Raising a lower bound a few operators at a time: 6 electrons in 6 orbitals of 1,2,4,5-tetrazine with its C4–H8 bond stretched to 1.40 Å

1,2,4,5-tetrazine (C₂H₂N₄, SMILES c1nncnn1, with its heavy atoms numbered from the left), with its C4–H8 bond stretched from 1.08 to 1.40 Å. Bond lengths in Å: N2–N3, N5–N6 1.30; N3–C4, C4–N5, C1–N6 1.32. We keep 6 electrons in 6 localized RHF/6-31G orbitals, and freeze the other 36. Filled in the mean field: 1 = σ(C4–H8), 2 = π(N2–N3–C4), 3 = π(C4–N5–N6). Empty: 4 = π*(C1–N6–N5), 5 = π*(N3–C4–N5), 6 = σ*(C4–H8).

Let a_p and b_p remove an up and a down electron from orbital p, and E_pq = a_p†a_q + b_p†b_q. Then H = Σ h_pq E_pq + ½ Σ (pq|rs) (E_pq E_rs − δ_qr E_ps) is defined by these rounded integrals, with h_pq = h_qp and (pq|rs) = (qp|rs) = (rs|pq). Any others are set to zero. That can drop small repulsion integrals, apart from their mean field, which we add to h. With that and the rounding, this H is only a model of the active space. Energies are in millihartree.
h11 = −2383, h22 = −2074, h33 = −2074, h44 = −1408, h55 = −1899, h66 = −1779, h12 = 5, h13 = 5, h16 = −264, h23 = −184, h24 = 51, h25 = 115, h34 = −121, h35 = 115, h45 = −16, h46 = 7
(11|11) = 609, (11|22) = 279, (11|33) = 279, (11|44) = 200, (11|55) = 387, (11|66) = 580, (22|22) = 443, (22|33) = 269, (22|44) = 258, (22|55) = 372, (22|66) = 272, (33|33) = 443, (33|44) = 390, (33|55) = 372, (33|66) = 272, (44|44) = 481, (44|55) = 293, (44|66) = 198, (55|55) = 465, (55|66) = 373, (66|66) = 602
(15|15) = 28, (16|16) = 162, (23|23) = 28, (24|24) = 30, (25|25) = 73, (34|34) = 86, (35|35) = 73, (45|45) = 39, (56|56) = 20
(11|16) = 29, (11|23) = 59, (11|24) = −16, (11|25) = −67, (11|34) = 31, (11|35) = −67, (11|45) = 16, (22|16) = 59, (22|23) = 11, (22|24) = −50, (22|25) = 54, (22|35) = −35, (22|45) = −31, (33|16) = 59, (33|23) = 11, (33|24) = 27, (33|25) = −35, (33|34) = 47, (33|35) = 54, (33|45) = 64, (44|16) = 34, (44|23) = −29, (44|24) = 52, (44|34) = −42, (44|35) = 51, (44|45) = 26, (55|16) = 103, (55|23) = 51, (55|24) = −25, (55|25) = −30, (55|34) = 51, (55|35) = −30, (55|45) = 23, (66|16) = −12, (66|23) = 55, (66|24) = −15, (66|25) = −62, (66|34) = 29, (66|35) = −62, (66|45) = 15
(12|15) = −14, (12|56) = −11, (13|15) = −14, (13|56) = −11, (15|26) = −10, (15|36) = −10, (15|56) = 21, (16|23) = 20, (16|25) = −28, (16|35) = −28, (23|24) = −12, (23|25) = −21, (23|34) = 24, (23|35) = −21, (24|25) = −22, (24|34) = −20, (24|35) = 14, (24|45) = 14, (25|34) = −10, (25|35) = 21, (25|45) = −24, (34|35) = 30, (34|45) = 33, (35|45) = 32

E₀ is the lowest energy of this finite-basis H for N↑ = 3 up and N↓ = 3 down electrons. Write u_p = a_p†a_p and d_p = b_p†b_p for the occupations. ⟨H⟩ is linear in the moments, the expectation values of normal-ordered products, which make up the reduced density matrices (RDMs). As H is real, we can take the state to be real, so that a product and its adjoint have the same moment. We also average every state over exchanging up and down, so that ⟨d1⟩ = ⟨u1⟩ and so on. Minimizing ⟨H⟩ over all values of the moments that meet a chosen set of necessary conditions is a semidefinite program, and gives a lower bound (the variational 2-RDM method, or bootstrap).

The N-representability conditions that we impose are:
- Sum rules: ⟨(N↑ − 3)X⟩ = ⟨(N↓ − 3)X⟩ = 0, where X is 1, a_p†a_q or b_p†b_q.
- Box bounds: a product of occupations has a moment between 0 and 1, and any other moment is within ±0.5.
- ⟨A†A⟩ ≥ 0 for each single operator A that is a product of one or two creators or annihilators.
- The square O†O has ⟨O†O⟩ ≥ 0 for every real combination O of the operators in a chosen basis, so that their moment matrix ⟨A†B⟩ is positive semidefinite. It has a block for each way of changing N↑ and N↓, up to exchanging them: a†a (with b†b and 1), a†b, aa, ba, a†a†, a†b†, a and a†. Complete blocks give the P (pair), Q (hole pair) and G (particle–hole) conditions.

This H is small enough to diagonalize, so we do that first. To make a trial state, we take the main kets of the exact lowest state, and optimize and round their amplitudes. This trial state, which we don't normalize, gives an upper bound. In its kets, pq creates the singlet pair a_p†b_q† + a_q†b_p†, and pp creates a_p†b_p†.
ψ = 200|11 22 33⟩ − 27|22 33 66⟩ − 17|11 22 44⟩ − 15|11 33 55⟩ − 12|11 22 55⟩ − 7|11 22 45⟩ − 7|11 23 44⟩ + 7|11 33 45⟩ + 6|11 23 55⟩ − 6|11 33 44⟩ − 4|11 24 35⟩ − 4|22 33 55⟩ − 3|11 25 33⟩ + 3|11 44 55⟩ − 3|12 33 56⟩ − 3|13 22 56⟩ − 2|11 22 34⟩ + 2|11 24 33⟩ + 2|11 25 34⟩ − 2|16 22 33⟩ + 2|22 44 66⟩ + 2|22 55 66⟩ + 2|33 55 66⟩ + |16 22 35⟩ + |16 25 33⟩ − |33 45 66⟩
Its energy is U ≈ −8367.544, and its correlation energy, counted from its first ket, is 53. The orbitals hold 1.96, 1.97, 1.97, 0.03, 0.03 and 0.04 electrons. By the gap we mean U minus the lower bound, and by a gain or loss a rise or fall of the lower bound. We also solve with complete blocks beforehand, and use that bound and E₀ to judge our progress and decide when to stop.

We start from the 159 operators that come nearest to annihilating ψ, and add 9 by a quick search that, after each solve, takes the candidate with the highest estimated gain per operator. That gives this basis:
Block a†a: all but the constant, u1, u2, u3, a4†a1, a4†a2, a4†a3, a6†a2, a6†a3, d1, d2, d3, b4†b1, b4†b2, b4†b3, b5†b1, b5†b2, b5†b3, b6†b1, b6†b2 and b6†b3
Block a†b: all but a4†b1, a4†b2, a4†b3, a5†b1, a5†b2, a5†b3, a6†b1, a6†b2 and a6†b3
Block aa: all but a2a1, a3a1 and a3a2
Block ba: all but b2a1, b3a1, b1a2, b2a2, b3a2, b1a3, b2a3 and b3a3
Block a†a†: all but a4†a5†, a4†a6† and a5†a6†
Block a†b†: all but a4†b6†, a5†b4†, a5†b6†, a6†b4† and a6†b5†
Block a: a4, a5, a6
Block a†: a1†, a2†, a3†
The bound is then −8412.8.

At each step we look for single operators or small groups that would rule out the current minimizer, and shortlist them, mainly by cheap estimates that use ψ. We try each candidate by solving again, and keep the one that raises the bound most per operator. Those that we show or work through are picked afterwards: the winner, and a sample that favours large gains and violations. Choices are made before rounding, and ties or very near ties are broken arbitrarily. Gains, losses and computed bounds follow from the rounded gaps, so a very small gain or loss shows as zero. Moments, matrix entries, weights and other diagnostics are each rounded from unrounded values, so they can disagree in the last digits, or show as zero when small. Numbers are computed in floating point unless they are called proved. Proved bounds are rounded outwards, and the windows between them come from the printed numbers, as do percentages. By the minimizer we mean the optimal moments, taken near their analytic centre if they aren't unique.

In tables, O combines the new operators, and perhaps some already in the basis, so that its square has a negative average at the minimizer.

Steps 1 to 3, showing only what we keep:
step | gap | add | O | ⟨O†O⟩ | in ψ | gain
1 | 45.3 | b3a3 | b4a4 + 0.5 b5a5 + 0.2 b3a3 | −0.036 | 0.012 | 9.1
2 | 36.2 | b5†b3 | b2†b4 + 0.9 a3†a4 − 0.2 a5†a2 + 0.2 b5†b3 − 0.1 a6†a1 | −0.031 | 0.057 | 6.8
3 | 29.39 | b4†b3 | b2†b5 − 0.7 a3†a4 + 0.6 a2†a4 + 0.2 a5†a2 − 0.2 b4†b3 + 0.1 a5†a3 | −0.025 | 0.026 | 2.54

The dual solution is a certificate: it writes ⟨H⟩ as the bound plus nonnegative terms, such as weighted squares. A term's slack is its value in ψ, so the slacks add up to the gap and show where the bound, or ψ, falls short. In a tight certificate, an operator's square can therefore have a large weight only if the operator nearly annihilates ψ. A certificate's split into squares isn't unique, so squares that we quote in different places can come from different splits. If a square averages to −v at the minimizer, forcing it up to zero should raise the bound by about kv²/2, where k is its stiffness. A new operator often gains more than that, since it allows other squares too. One extra solve gives the stiffness of every square: 1/k = gᵀ(∇²Φ)⁻¹g, where g is the gradient of that average with respect to the independent moments, and Φ = −μ Σ log det is the interior-point solver's barrier, summed over the blocks and scalar inequalities, at the central path's point with μ = gap/200.

Step 4. The gap is 26.85. We try 30 candidates, and show 11.
Slack in each block or other part of the certificate, leaving out any that rounds to zero: a†a 13.1, a†b 1.9, aa 0.5, ba 2.0, a†a† 1.4, a†b† 8.0.
(a) The minimizer has ⟨a2†b3†b4a4⟩ = 0.090 (0.03 in ψ; coefficient −80 in ⟨H⟩, counting every term with this moment), ⟨a2†b3†b5a4⟩ = −0.082 (−0.02 in ψ; coefficient 56 in ⟨H⟩), ⟨d4a4†a5⟩ = 0.0061 (0.001 in ψ; coefficient 104 in ⟨H⟩), ⟨u2d3⟩ = 0.96, ⟨u4d4⟩ = 0.012 and ⟨u4d5⟩ = 0.020. For O = b4a4 − 0.7 b5a4 − 0.15 b3a2,
⟨O†O⟩ = ⟨u4d4⟩ + 0.49⟨u4d5⟩ + 0.0225⟨u2d3⟩ − 1.4⟨d4a4†a5⟩ − 0.3⟨a2†b3†b4a4⟩ + 0.21⟨a2†b3†b5a4⟩ = 0.0120 + 0.0098 + 0.0216 − 0.0085 − 0.0270 − 0.0172 = −0.0093, against 0.017 in ψ.
Adding b3a2 would give the enlarged matrix the lowest eigenvalue −0.013, whose eigenvector's square has stiffness 7900, which suggests a gain of 0.67. It gains 1.89.
(b) The minimizer has ⟨a1†a2†a6a4⟩ = 0.06 (0.00 in ψ; coefficient 0 in ⟨H⟩) and ⟨a1†a2†a6a5⟩ = −0.06 (0.00 in ψ; coefficient 72 in ⟨H⟩). For A = b1†b6, B = a2†a5, C = a6†a1 and D = b4†b2,
⟨A†A⟩ = ⟨u6⟩ − ⟨u1u6⟩ = 0.0289
⟨A†B⟩ = ⟨a1†b5†b2a6⟩ = −0.0075, ⟨B†B⟩ = ⟨u5⟩ − ⟨u2u5⟩ = 0.026
⟨A†C⟩ = ⟨a1†b1†b6a6⟩ = −0.1539, ⟨B†C⟩ = −⟨a1†a2†a6a5⟩ = 0.064, ⟨C†C⟩ = ⟨u1⟩ − ⟨u1u6⟩ = 0.971
⟨A†D⟩ = −⟨a1†a2†a6a4⟩ = −0.063, ⟨B†D⟩ = ⟨a2†b2†b5a4⟩ = 0.085, ⟨C†D⟩ = ⟨a1†b4†b2a6⟩ = 0.006, ⟨D†D⟩ = ⟨u2⟩ − ⟨u2u4⟩ = 0.96
So O = A − 0.5B + 0.2C + 0.1D has ⟨O†O⟩ = −0.0039, against 0.014 in ψ.
Adding b4†b2 would give eigenvalue −0.018 and stiffness 4300, so we expect 0.70. It gains 0.91.
Gains from other candidates: a4†a2 → 1.53; b4†b2, b5†b2 and b6†b1 → 3.41; b5†b2 → 1.87; b6†b1 → 1.68; b6†b2 → 0.23; a5†b2 and a5†b3 → 1.41; b2a2 → 1.39; b2a3 → 1.89; a6†b5† → 1.16.
We keep b3a2, which takes a pair from π(N2–N3–C4) and π(C4–N5–N6).

Step 5. The gap is 24.96. We try 30 candidates, and show 10.
(a) The minimizer has ⟨a2†b2†b5a4⟩ = 0.087 (0.03 in ψ; coefficient −88 in ⟨H⟩), ⟨a2†b2†b5a5⟩ = −0.108 (−0.074 in ψ; coefficient 146 in ⟨H⟩), ⟨u2d2⟩ = 0.96, ⟨u4d5⟩ = 0.021, ⟨u5d5⟩ = 0.017, ⟨d5a4†a5⟩ = 0.004 and ⟨a4†b5†b4a5⟩ = −0.006. For O = b5a5 − 0.8 b5a4 − 0.8 b4a5 + 0.3 b2a2,
⟨O†O⟩ = ⟨u5d5⟩ + 1.28⟨u4d5⟩ + 0.09⟨u2d2⟩ − 3.2⟨d5a4†a5⟩ + 0.6⟨a2†b2†b5a5⟩ + 1.28⟨a4†b5†b4a5⟩ − 0.96⟨a2†b2†b5a4⟩ = 0.130 (diagonal) − 0.169 (cross terms) = −0.039, against 0.030 in ψ.
Adding b2a2 would give eigenvalue −0.030 and stiffness 3100, so we expect 1.4. It gains 2.25.
(b) The minimizer has ⟨a1†b2†b6a5⟩ = 0.09 (0.01 in ψ; coefficient −40 in ⟨H⟩) and ⟨a1†b1†b6a6⟩ = −0.152 (−0.131 in ψ; coefficient 324 in ⟨H⟩). For A = a1†b6, B = a6†b1 and C = a5†b2,
⟨A†A⟩ = ⟨u6⟩ − ⟨u1d6⟩ = 0.0279
⟨A†B⟩ = −⟨a1†b1†b6a6⟩ = 0.152, ⟨B†B⟩ = ⟨u1⟩ − ⟨u1d6⟩ = 0.97
⟨A†C⟩ = −⟨a1†b2†b6a5⟩ = −0.091, ⟨B†C⟩ = −⟨a1†b5†b6a2⟩ = 0.00, ⟨C†C⟩ = ⟨u2⟩ − ⟨u2d5⟩ = 0.96
So O = A − 0.16B + 0.1C has ⟨O†O⟩ = −0.0045, against 0.0083 in ψ.
Adding a5†b2 and a6†b1 would give eigenvalue −0.037 and stiffness 69, so we expect 0.05. They gain 1.87, and separately they gain 0.32 and 0.85.
Gains from other candidates: u3 → 0.33; b4†b2 → 0.59; b5†b1 → 0.81; b5†b2 → 1.88; b6†b2 → 0.21; a4†b3 → 0.38; a5†b2 → 0.32; a5†b6† → 1.08.
We keep b2a2, which takes a pair from π(N2–N3–C4).

Step 6. The gap is 22.71. We try 30 candidates, and show 10.
Terms with most slack, taking at most one from each block: the square of b2†b6 + 0.99 b3†b6 − 0.64 a2†a6 − 0.63 b1†b5 + … with weight 82 has 3.5; the square of a2†b2† + 0.51 a5†b2† − 0.43 a2†b3† − 0.39 a3†b3† + … with weight 177 has 1.9; the square of b4a4 − 0.35 b3a4 + 0.25 b4a5 + 0.24 b2a4 + … with weight 320 has 1.0.
(a) The minimizer has ⟨u1d2⟩ = 0.950 (0.968 in ψ) and ⟨a1†b2†b6a5⟩ = 0.10 (0.01 in ψ; coefficient −40 in ⟨H⟩). For A = a1†b2†, B = a1†b3†, C = a1†b5† and D = a5†b6†,
⟨A†A⟩ = 1 − ⟨u1⟩ − ⟨u2⟩ + ⟨u1d2⟩ = 0.0065
⟨A†B⟩ = −⟨a2†a3⟩ + ⟨d1a2†a3⟩ = 0.0010, ⟨B†B⟩ = 1 − ⟨u1⟩ − ⟨u3⟩ + ⟨u1d3⟩ = 0.012
⟨A†C⟩ = −⟨a2†a5⟩ + ⟨d1a2†a5⟩ = 0.0056, ⟨B†C⟩ = −⟨a3†a5⟩ + ⟨d1a3†a5⟩ = 0.007, ⟨C†C⟩ = 1 − ⟨u1⟩ − ⟨u5⟩ + ⟨u1d5⟩ = 0.014
⟨A†D⟩ = ⟨a1†b2†b6a5⟩ = 0.099, ⟨B†D⟩ = ⟨a1†b3†b6a5⟩ = 0.054, ⟨C†D⟩ = ⟨a1†b5†b6a5⟩ = −0.006, ⟨D†D⟩ = 1 − ⟨u5⟩ − ⟨u6⟩ + ⟨u5d6⟩ = 0.95
So O = A + 0.4B − 0.4C − 0.1D has ⟨O†O⟩ = −0.010, against 0.010 in ψ.
Adding a5†b6† would give eigenvalue −0.011 and stiffness 8000, so we expect 0.48. It gains 1.04.
(b) The minimizer has ⟨a1†b2†b6a5⟩ = 0.10 (0.01 in ψ; coefficient −40 in ⟨H⟩). For A = a1†b6, B = a6†b1 and C = a5†b2,
⟨A†A⟩ = ⟨u6⟩ − ⟨u1d6⟩ = 0.0268
⟨A†B⟩ = −⟨a1†b1†b6a6⟩ = 0.147, ⟨B†B⟩ = ⟨u1⟩ − ⟨u1d6⟩ = 0.97
⟨A†C⟩ = −⟨a1†b2†b6a5⟩ = −0.099, ⟨B†C⟩ = −⟨a1†b5†b6a2⟩ = 0.00, ⟨C†C⟩ = ⟨u2⟩ − ⟨u2d5⟩ = 0.96
So O = A − 0.15B + 0.1C has ⟨O†O⟩ = −0.0057, against 0.0079 in ψ.
Adding a5†b2 and a6†b1 would give eigenvalue −0.032 and stiffness 110, so we expect 0.06. They gain 1.45, and separately they gain 0.07 and 0.62.
Gains from other candidates: u3 → 0.15; d3 → 0.11; b4†b2, b5†b2 and b6†b1 → 2.95; b5†b2 → 2.09; b6†b1 → 2.00; a5†b2 → 0.07; b2a1 → 0.14; a6†b5† → 1.04.
We keep b5†b2, which moves an electron from π(N2–N3–C4) to π*(N3–C4–N5).

Step 7. The gap is 20.62. We try 33 candidates, and show 7.
(a) The minimizer has ⟨a1†b3†b6a5⟩ = 0.08 (0.01 in ψ; coefficient −40 in ⟨H⟩) and ⟨a1†b1†b6a6⟩ = −0.150 (−0.131 in ψ; coefficient 324 in ⟨H⟩). For A = a1†b6, B = a3†b5 and C = a6†b1,
⟨A†A⟩ = ⟨u6⟩ − ⟨u1d6⟩ = 0.0272
⟨A†B⟩ = −⟨a1†b5†b6a3⟩ = −0.0022, ⟨B†B⟩ = ⟨u5⟩ − ⟨u3d5⟩ = 0.016
⟨A†C⟩ = −⟨a1†b1†b6a6⟩ = 0.150, ⟨B†C⟩ = −⟨a1†b3†b6a5⟩ = −0.080, ⟨C†C⟩ = ⟨u1⟩ − ⟨u1d6⟩ = 0.97
So O = A − 0.8B − 0.2C has ⟨O†O⟩ = −0.0058, against 0.0094 in ψ.
Adding a6†b1 would give eigenvalue −0.014 and stiffness 980, so we expect 0.10. It gains 0.87.
(b) The minimizer has ⟨a1†b2†b6a5⟩ = 0.084 (0.01 in ψ; coefficient −40 in ⟨H⟩), ⟨a1†b5†b6a5⟩ = −0.0061 (0.000 in ψ; coefficient 84 in ⟨H⟩), ⟨u1d2⟩ = 0.95, ⟨u1d5⟩ = 0.015, ⟨u5d6⟩ = 0.0084, ⟨d1a2†a5⟩ = −0.013, ⟨d5a1†a6⟩ = −0.0026, ⟨a1†b2†b5a6⟩ = 0.037 and ⟨a5†b6†b5a6⟩ = 0.0004. For O = b5a6 + 0.4 b1a5 + 0.4 b6a5 − 0.1 b1a2,
⟨O†O⟩ = 1.16⟨u5d6⟩ + 0.16⟨u1d5⟩ + 0.01⟨u1d2⟩ + 0.8⟨a1†b5†b6a5⟩ + 0.8⟨a5†b6†b5a6⟩ − 0.2⟨a1†b2†b6a5⟩ + 0.32⟨d5a1†a6⟩ − 0.08⟨d1a2†a5⟩ − 0.08⟨a1†b2†b5a6⟩ = 0.0216 (diagonal) − 0.0241 (cross terms) = −0.0025, against 0.011 in ψ.
Adding b1a2 would give eigenvalue −0.0049 and stiffness 5100, so we expect 0.06. It gains 0.09.
Gains from other candidates: u1 and u3 → 3.11; u1 and d3 → 3.49; a4†a2 → 0.66; d1 and d3 → 3.14; a5†b2, a5†b3 and a6†b1 → 2.51.
We keep u1 and d3. To see why u1 and d3 go together, note that u1|11 22 33⟩ = d3|11 22 33⟩. So this ket of ψ is annihilated by u1 − d3. Its square averages to 0.035 in ψ, against 1.0 for u1 alone. The new certificate has d3 in the square of d4 + 0.97 d3 − 0.96 u6 − 0.96 u1 + …, with weight 95.

Step 8. The gap is 17.13. We try 30 candidates, and show 9.
(a) The minimizer has ⟨a1†b3†b6a5⟩ = 0.10 (0.01 in ψ; coefficient −40 in ⟨H⟩) and ⟨a1†b2†b6a5⟩ = 0.07 (0.01 in ψ; coefficient −40 in ⟨H⟩). For A = a1†b6, B = a5†b3, C = a6†b1 and D = a5†b2,
⟨A†A⟩ = ⟨u6⟩ − ⟨u1d6⟩ = 0.0233
⟨A†B⟩ = −⟨a1†b3†b6a5⟩ = −0.097, ⟨B†B⟩ = ⟨u3⟩ − ⟨u3d5⟩ = 0.97
⟨A†C⟩ = −⟨a1†b1†b6a6⟩ = 0.143, ⟨B†C⟩ = −⟨a1†b5†b6a3⟩ = 0.00, ⟨C†C⟩ = ⟨u1⟩ − ⟨u1d6⟩ = 0.98
⟨A†D⟩ = −⟨a1†b2†b6a5⟩ = −0.066, ⟨B†D⟩ = ⟨a2†a3⟩ − ⟨d5a2†a3⟩ = 0.00, ⟨C†D⟩ = −⟨a1†b5†b6a2⟩ = 0.00, ⟨D†D⟩ = ⟨u2⟩ − ⟨u2d5⟩ = 0.97
So O = A + 0.1B − 0.1C + 0.07D has ⟨O†O⟩ = −0.010, against 0.012 in ψ.
Adding a5†b2, a5†b3 and a6†b1 would give eigenvalue −0.047 and stiffness 59, so we expect 0.07. They gain 3.86, and separately they gain 0.20, 0.16 and 1.16.
(b) The minimizer has ⟨a1†b3†b6a5⟩ = 0.10 (0.01 in ψ; coefficient −40 in ⟨H⟩). For A = a1†b6, B = a3†b5 and C = a6†b1,
⟨A†A⟩ = ⟨u6⟩ − ⟨u1d6⟩ = 0.023
⟨A†B⟩ = −⟨a1†b5†b6a3⟩ = 0.000, ⟨B†B⟩ = ⟨u5⟩ − ⟨u3d5⟩ = 0.017
⟨A†C⟩ = −⟨a1†b1†b6a6⟩ = 0.143, ⟨B†C⟩ = −⟨a1†b3†b6a5⟩ = −0.097, ⟨C†C⟩ = ⟨u1⟩ − ⟨u1d6⟩ = 0.98
So O = A − 0.9B − 0.2C has ⟨O†O⟩ = −0.016, against 0.010 in ψ.
Adding a6†b1 would give eigenvalue −0.014 and stiffness 3900, so we expect 0.38. It gains 1.16.
Gains from other candidates: a6†a3 → 0.13; d1 → 0.39; d2 → 0.75; b6†b1 → 0.65; b2a3 → 0.24; a5†b4† → 0.25; a5†b6† and a6†b5† → 0.76.
We keep a5†b2, a5†b3 and a6†b1. Note that a1†b6|22 33 66⟩ = −a6†b1|11 22 33⟩. These kets have amplitudes −27 and 200 in ψ, so they cancel in a1†b6 − 0.14 a6†b1. Its square averages to 0.00068 in ψ, against 0.018 for a1†b6 alone. The new certificate has a6†b1 in the square of a1†b6 − 0.59 a3†b5 − 0.52 a2†b5 − 0.18 a6†b1 + …, with weight 74, and its cross terms with a6†b1 supply −16 of the coefficient −40 of ⟨a1†b3†b6a5⟩ in ⟨H⟩.

Step 9. The gap is 13.27. We try 28 candidates, and show 10.
Slack by part: a†a 5.9, a†b 2.3, aa 0.6, ba 1.8, a†a† 0.6, a†b† 2.1.
Terms with most slack: the square of b1†b6 − 0.4 b3†b5 − 0.36 b2†b5 − 0.32 d4 + … with weight 394 has 1.9; the square of a2†b5 + 0.95 a3†b5 + 0.72 a2†b3 + 0.69 a3†b4 + … with weight 39 has 1.2; the square of a2†b2† + 0.29 a2†b5† + 0.29 a5†b2† − 0.29 a4†b2† + … with weight 259 has 1.0.
The minimizer has ⟨a1†b3†b6a4⟩ = −0.05 (0.00 in ψ; coefficient 0 in ⟨H⟩). For A = a1†b6, B = a3†b4, C = a6†b1 and D = a4†b3,
⟨A†A⟩ = ⟨u6⟩ − ⟨u1d6⟩ = 0.0235
⟨A†B⟩ = −⟨a1†b4†b6a3⟩ = 0.0008, ⟨B†B⟩ = ⟨u4⟩ − ⟨u3d4⟩ = 0.018
⟨A†C⟩ = −⟨a1†b1†b6a6⟩ = 0.136, ⟨B†C⟩ = −⟨a1†b3†b6a4⟩ = 0.053, ⟨C†C⟩ = ⟨u1⟩ − ⟨u1d6⟩ = 0.98
⟨A†D⟩ = −⟨a1†b3†b6a4⟩ = 0.053, ⟨B†D⟩ = −⟨a3†b3†b4a4⟩ = 0.095, ⟨C†D⟩ = −⟨a1†b4†b6a3⟩ = 0.00, ⟨D†D⟩ = ⟨u3⟩ − ⟨u3d4⟩ = 0.97
So O = A + 0.8B − 0.2C − 0.1D has ⟨O†O⟩ = −0.012, against 0.0065 in ψ.
Adding a4†b3 would give eigenvalue −0.022 and stiffness 2500, so we expect 0.61. It gains 2.03.
Gains from other candidates: u3 → 0.46; d1 → 0.52; d2 → 1.47; b4†b1 → 0.04; b4†b2 → 0.71; b6†b1 → 0.68; a4†b2 → 0.73; b2a3 → 0.51; a5†b4† → 0.53.
We keep a4†b3, which moves an electron from π(C4–N5–N6) to π*(C1–N6–N5) and flips its spin. Note that a3†b4|11 22 44⟩ = −a4†b3|11 22 33⟩. These kets have amplitudes −17 and 200 in ψ, so they cancel in a3†b4 − 0.085 a4†b3. Its square averages to 0.0028 in ψ, against 0.010 for a3†b4 alone. The new certificate has a4†b3 in the square of a3†b4 + 0.8 a3†b5 − 0.68 a2†b4 − 0.18 a4†b3 + …, with weight 95, and its cross terms with a4†b3 supply 34 of the coefficient 172 of ⟨a3†b3†b4a4⟩ in ⟨H⟩.

Step 10. The gap is 11.24. We try 25 candidates, and show 13.
(a) The minimizer has ⟨u5d6⟩ = 0.0082 (0.001 in ψ), ⟨u2⟩ = 0.9771 (0.987 in ψ), ⟨u1u5⟩ = 0.0183 (0.0153 in ψ), ⟨u1⟩ = 0.9764, ⟨u5⟩ = 0.022, ⟨u6⟩ = 0.024, ⟨u1d2⟩ = 0.9665, ⟨u1d6⟩ = 0.0002, ⟨u2u6⟩ = 0.0186 and ⟨u2d5⟩ = 0.0052. For O = u1 − d2 + 0.9 d6 − 0.8 u5,
⟨O†O⟩ = ⟨u1⟩ + ⟨u2⟩ + 0.81⟨u6⟩ + 0.64⟨u5⟩ − 2⟨u1d2⟩ + 1.8⟨u1d6⟩ − 1.6⟨u1u5⟩ − 1.8⟨u2u6⟩ + 1.6⟨u2d5⟩ − 1.44⟨u5d6⟩ = 1.9870 (diagonal) − 1.9989 (cross terms) = −0.0119, against 0.011 in ψ.
Adding d2 would give eigenvalue −0.0085 and stiffness 12000, so we expect 0.43. It gains 1.31.
(b) The minimizer has ⟨d6a2†a3⟩ = 0.003 (0.000 in ψ; coefficient 220 in ⟨H⟩) and ⟨a1†b2†b5a6⟩ = 0.043 (0.019 in ψ; coefficient −112 in ⟨H⟩). For A = a3†b6, B = a2†b6 and C = a5†b1,
⟨A†A⟩ = ⟨u6⟩ − ⟨u3d6⟩ = 0.0043
⟨A†B⟩ = −⟨d6a2†a3⟩ = −0.0033, ⟨B†B⟩ = ⟨u6⟩ − ⟨u2d6⟩ = 0.0057
⟨A†C⟩ = −⟨a1†b3†b5a6⟩ = −0.039, ⟨B†C⟩ = −⟨a1†b2†b5a6⟩ = −0.043, ⟨C†C⟩ = ⟨u1⟩ − ⟨u1d5⟩ = 0.96
So O = A + 0.9B + 0.1C has ⟨O†O⟩ = −0.0030, against 0.0040 in ψ.
Adding a5†b1 would give eigenvalue −0.0023 and stiffness 13000, so we expect 0.03. It gains 0.04.
Gains from other candidates: the constant → 1.02; a4†a2 → 0.97; a6†a2 → 0.05; a6†a3 → 0.03; b4†b1 → 0.02; b5†b1 → 0.11; b6†b1 → 0.69; b6†b2 → 0.05; a4†b2 → 0.81; b2a3 → 0.41; a5†b4† → 0.68.
We keep d2, which counts the down electrons in π(N2–N3–C4). Note that u1|11 22 33⟩ = d2|11 22 33⟩. So this ket of ψ is annihilated by u1 − d2. Its square averages to 0.031 in ψ, against 1.0 for u1 alone. The new certificate has d2 in the square of u1 + 0.76 u6 − 0.68 d2 − 0.33 b2†b5 + …, with weight 184, and its cross terms with d2 supply 82 of the coefficient 460 of ⟨a2†a5⟩ in ⟨H⟩.

Step 11. The gap is 9.93. We try 26 candidates, and show 7.
Terms with most slack: the square of b1†b6 − 0.37 b2†b5 − 0.26 b3†b5 + 0.21 a3†a4 + … with weight 517 has 1.2; the square of a3†b4 − 0.92 a2†b4 + 0.77 a3†b5 + 0.59 a2†b5 + … with weight 60 has 0.8; the square of a2†b2† + 0.37 a5†b2† − 0.24 a4†b2† + 0.22 a1†b1† + … with weight 225 has 0.6.
The off-diagonal moments that lower the minimizer's energy most, relative to ψ, are ⟨a2†b2†b5a4⟩ = 0.062 (0.034 in ψ; coefficient −88 in ⟨H⟩), ⟨a2†b2†b5a5⟩ = −0.089 (−0.074 in ψ; coefficient 146 in ⟨H⟩), ⟨a3†a4⟩ = −0.005 (−0.009 in ψ; coefficient −484 in ⟨H⟩) and ⟨a1†b1†b6a6⟩ = −0.137 (−0.131 in ψ; coefficient 324 in ⟨H⟩).
add | lowest eigenvector of the enlarged matrix | eigenvalue −v | eigenvector's square in ψ | k | kv²/2 | gain
a4†a2 | 0.6 b2†b5 − 0.6 a3†a5 − 0.3 b3†b5 − 0.09 a4†a2 + … | −0.0060 | 0.0029 | 37000 | 0.67 | 1.06
b4†b1 | 0.6 b2†b6 + 0.3 a1†a4 − 0.3 b1†b5 − 0.03 b4†b1 + … | −0.00049 | 0.0027 | 14000 | <0.01 | 0.02
b4†b2 | 0.5 a3†a4 − 0.5 b1†b6 + 0.4 a2†a5 − 0.1 b4†b2 + … | −0.0057 | 0.0029 | 20000 | 0.32 | 0.68
a4†b2 | 0.6 a3†b4 + 0.5 a2†b5 − 0.4 a2†b4 + 0.09 a4†b2 + … | −0.0068 | 0.0022 | 28000 | 0.65 | 0.85
a5†b1 | 0.7 a3†b6 + 0.5 a2†b6 − 0.4 a1†b5 + 0.06 a5†b1 + … | −0.0029 | 0.0014 | 14000 | 0.06 | 0.05
b2a3 | 0.9 b4a4 + 0.3 b6a6 − 0.3 b5a5 − 0.06 b2a3 + … | −0.0029 | 0.0018 | 30000 | 0.13 | 0.44
a5†b4† | 0.8 a2†b2† − 0.6 a3†b3† − 0.08 a4†b5† − 0.08 a5†b4† + … | −0.0049 | 0.0019 | 43000 | 0.52 | 0.68
We keep a4†a2, which moves an electron from π(N2–N3–C4) to π*(C1–N6–N5).

Step 12. The gap is 8.87. We try 29 candidates, and show 7.
Slack by part: a†a 4.3, a†b 1.6, aa 0.4, ba 1.1, a†a† 0.1, a†b† 1.4.
add | eigenvector | −v | in ψ | k | kv²/2 | gain
b6†b1 | 0.7 a1†a6 + 0.5 b1†b6 − 0.4 b2†b5 + 0.1 b6†b1 + … | −0.0024 | 0.0021 | 67000 | 0.19 | 0.50
b6†b3 | 0.6 a1†a5 + 0.5 a3†a6 + 0.4 a2†a6 − 0.05 b6†b3 + … | −0.00082 | 0.0020 | 22000 | 0.01 | 0.01
a4†b2 | 0.6 a3†b4 + 0.5 a2†b5 − 0.4 a2†b4 + 0.08 a4†b2 + … | −0.0060 | 0.0019 | 41000 | 0.74 | 0.87
a5†b1 | 0.7 a3†b6 + 0.5 a2†b6 − 0.4 a1†b5 + 0.06 a5†b1 + … | −0.0026 | 0.0012 | 15000 | 0.05 | 0.04
a6†b3 | 0.7 a3†b6 + 0.6 a2†b6 + 0.3 a1†b5 + 0.03 a6†b3 + … | −0.00077 | 0.0016 | 16000 | <0.01 | 0.00
b2a3 | 0.8 b4a4 − 0.4 b5a5 + 0.4 b6a6 − 0.06 b2a3 + … | −0.0028 | 0.0021 | 24000 | 0.09 | 0.32
a5†b4† | 0.8 a2†b2† − 0.6 a3†b3† + 0.09 a2†b4† − 0.08 a5†b4† + … | −0.0046 | 0.0018 | 42000 | 0.44 | 0.58
We keep a4†b2, which moves an electron from π(N2–N3–C4) to π*(C1–N6–N5) and flips its spin.

Step 13. The gap is 8.00. We try 29 candidates, and show 7.
add | eigenvector | −v | in ψ | k | kv²/2 | gain
u3 | 0.5 u3 − 0.5 d2 + 0.3 a5†a4 + 0.3 u4 + … | −0.0022 | 0.0026 | 47000 | 0.11 | 0.28
b6†b1 | 0.6 a1†a6 + 0.6 b1†b6 − 0.3 b2†b5 + 0.1 b6†b1 + … | −0.0022 | 0.0018 | 110000 | 0.27 | 0.52
a5†b1 | 0.7 a3†b6 + 0.6 a2†b6 − 0.4 a1†b5 + 0.06 a5†b1 + … | −0.0025 | 0.0013 | 15000 | 0.05 | 0.04
a6†b2 | 0.8 a3†b6 + 0.5 a2†b6 + 0.3 a1†b5 + 0.04 a6†b2 + … | −0.00075 | 0.0018 | 15000 | <0.01 | 0.00
b2a3 | 0.7 b4a4 + 0.5 b6a6 − 0.4 b5a5 − 0.06 b2a3 + … | −0.0025 | 0.0019 | 19000 | 0.06 | 0.22
a5†b4† | 0.8 a2†b2† − 0.6 a3†b3† + 0.08 a2†b4† − 0.07 a5†b4† + … | −0.0042 | 0.0015 | 43000 | 0.38 | 0.54
a5†b6†, a6†b5† | 0.6 a1†b3† + 0.6 a3†b1† + 0.4 a1†b2† + 0.4 a2†b1† + … | −0.0062 | 0.0019 | 8700 | 0.17 | 0.15
We keep a5†b4†, which puts a pair into π*(C1–N6–N5) and π*(N3–C4–N5).

With 16 operators added, the bound is −8375.00 and the gap is 7.46. We stop here to keep the program small.

To judge what completing one block would gain, we can add up kv²/2 over the negative eigenvectors that it would have at the last minimizer:
block | lowest eigenvalue | Σ kv²/2 | gain
a†a | −0.0037 | 0.34 | 0.85
a†b | −0.0027 | 0.05 | 0.04
aa | −0.000042 | <0.01 | 0.00
ba | −0.0021 | 0.03 | 0.20
a†a† | −0.000014 | <0.01 | 0.00
a†b† | −0.0058 | 0.15 | 0.14
Completing every block, which gives all of P, Q and G, would leave a gap of 6.19. Adding the T1 and T2 conditions as well, ⟨O†O + OO†⟩ ≥ 0 for every cubic O, would leave 0.902.

Call an orbital full if it holds over 1.5 electrons in ψ, empty if under 0.5, and otherwise half-full. This is what the bound loses when a whole class of operators is taken out of the basis, leaving aside the constant and any linear operators:
takes electrons from | puts them into | operators | loss
full | full | 24 | 22.01
empty | full | 27 | 286.6
full | empty | 13 | 274.8
empty | empty | 27 | 28.8
empty, full | – | 27 | 1.41
empty, empty | – | 12 | 2.98
full, full | – | 4 | 2.97
– | full, full | 12 | 7.24
– | empty, full | 27 | 0.99
– | empty, empty | 5 | 6.13

A cheaper search takes the candidate with the highest score per operator at each step, without trying the others. Let −v be the lowest eigenvalue that the candidate's block would have at the minimizer, and s the average in ψ of that eigenvector's square. From the same start, each score picks up to 13 operators, and stops sooner if it finds no candidate that fits. These are its picks, and the gap after each:
By the violation v: b4†b3 → 37.7; b3a3 → 29.46; b2a2 → 27.93; b6†b1 → 24.74; a5†b3 and a6†b1 → 23.26; a5†b2 → 21.72; a4†b3 → 19.48; a4†a2 → 17.50; u1 and u3 → 12.54; u2 → 10.52; b5†b3 → 9.39.
By the relative violation v/(v + s): b3a3 → 36.2; b2a2 → 34.7; b3a2 → 32.0; b4†b3 → 25.51; b6†b1 → 22.45; a4†a2 → 21.43; a6†b1 → 20.35; b5†b3 → 18.70; a5†b2 → 17.80; a5†b3 → 16.43; a4†b3 → 14.77; a4†b2 → 13.70; a5†b4† → 13.46.
By their product v²/(v + s): b3a3 → 36.2; b4†b3 → 29.46; b2a2 → 27.93; a4†b3, a5†b2, a5†b3 and a6†b1 → 22.76; u1 and d3 → 16.27; b6†b1 → 13.05; d2 → 11.58; a4†a2 → 10.09; a4†b2 → 9.13.
By the estimate kv²/2, capped at gap × v/(v + s): b3a3 → 36.2; b5†b3 → 29.39; b5†b2 → 26.96; b2a2 → 25.46; a4†a3 → 23.40; u1 and u3 → 18.58; u2 → 17.14; b3a2 → 16.35; a5†b2 → 15.86; a6†b1 → 13.87; a5†b3 → 12.17; a4†b3 → 10.38.
The search above left 9.93 after 13 operators.

The sum-of-squares certificate for the conditions that we chose, rounded to rational numbers and verified in exact arithmetic, proves E₀ ≥ −8375.01. These are some of its main squares:
weight | operator | slack
727 | b1†b6 − 0.18 b2†b5 − 0.17 b3†b5 + 0.15 a6†a1 + … | 1.1
290 | u1 + 0.92 u6 − 0.72 d4 − 0.58 d3 + … | 0.5
243 | b4a4 − 0.52 b3a4 + 0.31 b5a3 + 0.3 b2a4 + … | 0.3
154 | a1†b6 − 0.26 a2†b5 − 0.22 a3†b5 − 0.18 a1†b1 + … | 0.2
151 | a3†a5 + 0.47 b3†b5 − 0.47 b2†b5 + 0.44 a3†a4 + … | 0.3
122 | a3†b4 − 0.6 a2†b4 + 0.44 a3†b5 + 0.39 a2†b5 + … | 0.2
Note that b1†b6|22 33 66⟩ = a6†a1|11 22 33⟩. These kets have amplitudes −27 and 200 in ψ, so they cancel in b1†b6 + 0.14 a6†a1. Its square averages to 0.0012 in ψ, against 0.019 for b1†b6 alone.

With the trial state, we have proved −8375.01 ≤ E₀ ≤ −8367.54, a window of 7.47, or 14% of ψ's correlation energy. Our earlier diagonalization gave E₀ ≈ −8368.39, so the lower bound is off by 6.62 and the upper by 0.85.